Driven two-photon Jaynes–Cummings model: bounds on ⟨a†a⟩

A doublet (σz = ±1, σ₊ = σ₋† = |↑⟩⟨↓|) couples to an untruncated oscillator a. In units of a's quantum,
H = a†a + 2.5σz + 0.4(a²σ₊ + a†²σ₋) + (σ₊ + σ₋).
Enclose ⟨a†a⟩ in the lowest of the states that H connects to |0,↓⟩ (no quanta).

Bounds are rounded outwards (lower ones down, upper ones up), and pivots are rounded down. Widths come from the printed numbers.

a²σ₊ annihilates |0,↓⟩, and σ₊ and a†²σ₋ alternately generate |0,↓⟩, |0,↑⟩, |2,↓⟩, |2,↑⟩, |4,↓⟩, …. In this chain d(n) = ⟨n|H|n⟩ and β(n) = ⟨n−1|H|n⟩², counting sites from 0.
|2j,↓⟩: d(2j) = 2j − 2.5, β(2j) = 0.16(2j)(2j−1).
|2j,↑⟩: d(2j+1) = 2j + 2.5, β(2j+1) = 1.
Thus d = −2.5, 2.5, −0.5, 4.5, 1.5, 6.5, 3.5, 8.5, … and β = 0, 1, 0.32, 1, 1.92, 1, 4.8, 1, ….

The lowest state is a trial state for H + εa†a, whose lowest level therefore obeys E(ε) ≤ E(0) + ε⟨a†a⟩. So E(0) is needed from above, and E(±ε) from below. The state ψ = (100, −20, 5, −1) has Σψ² = 10426 and Σdψ² = −25000 + 1000 − 12.5 + 4.5 = −24008, and the links subtract 2(2000√1 + 100√0.32 + 5√1) ≥ 4123.1, so ⟨H⟩ ≤ (−24008 − 4123.1)/10426 ≤ −2.6981. Its own value of a†a, (50 + 2)/10426 ≈ 0.00499, is no bound.

For ε = 0.05, d(2j) = 2.1j − 2.5 and d(2j+1) = 2.1j + 2.5. For any weight q > 0, a link can lower the energy by at most qψ(n)² + (β/q)ψ(n−1)², by a completed square. So H ≥ diag R, with R(n) = d(n) − q(n) − β(n+1)/q(n+1) and q(0) = 0. The weights q(2j) = 0.8(2j) and q(2j+1) = 6.25 give
R(2j) = 2.1j − 2.5 − 0.8(2j) − 0.16 = 0.5j − 2.66,
R(2j+1) = 2.1j + 2.5 − 6.25 − 0.2(2j+1) = 1.7j − 3.95.
Beyond site 3, R(n) ≥ R(4) = −1.66 ≥ x = −2.6982, so there the pivots of H − x, eliminated inwards by p(n) = d(n) − x − β(n+1)/p(n+1), are at least q(n). From q(4) = 3.2, rounding down:
p(3): 7.2982 − 1.92/3.2 → 6.6982
p(2): 2.2982 − 1/6.6982 → 2.1489
p(1): 5.1982 − 0.32/2.1489 → 5.0492
p(0): 0.1982 − 1/5.0492 → 0.0001
All are positive, so E(0.05) ≥ −2.6982.

For ε = −0.05, d(2j) = 1.9j − 2.5 and d(2j+1) = 1.9j + 2.5. The same q gives R(2j) = 0.3j − 2.66 and R(2j+1) = 1.5j − 3.95. Beyond site 3, R(n) ≥ R(4) = −2.06 ≥ x = −2.6988, and from q(4) = 3.2:
p(3): 7.0988 − 1.92/3.2 → 6.4988
p(2): 2.0988 − 1/6.4988 → 1.9449
p(1): 5.1988 − 0.32/1.9449 → 5.0342
p(0): 0.1988 − 1/5.0342 → 0.0001
So E(−0.05) ≥ −2.6988.

Hence ⟨a†a⟩ ≥ (−2.6982 + 2.6981)/0.05 = −0.002 (which is trivial) and ⟨a†a⟩ ≤ (−2.6981 + 2.6988)/0.05 = 0.014. With more digits in the energies, and ⟨a†a⟩ ≈ 0.00590 as the scale:
last site kept | ε | lower | upper | width/⟨a†a⟩
1 | ±0.1 | −0.08 | 0.08 | 27
1 | ±0.01 | −0.75 | 0.75 | 254
1 | ±0.001 | −7.5 | 7.5 | 2542
3 | ±0.1 | 0.0049 | 0.0070 | 0.36
3 | ±0.01 | 0.0022 | 0.0096 | 1.3
3 | ±0.001 | −0.031 | 0.043 | 13
7 | ±0.1 | 0.0053 | 0.0066 | 0.22
7 | ±0.01 | 0.00584 | 0.00597 | 0.022
7 | ±0.001 | 0.005898 | 0.005912 | 0.0024

The curvature −E″(0) ≈ 0.012 adds about 0.012|ε| to the width at small ε, while errors in the energies are divided by |ε|. From the row with last site 7 and ε = ±0.001, 0.005898 ≤ ⟨a†a⟩ ≤ 0.005912.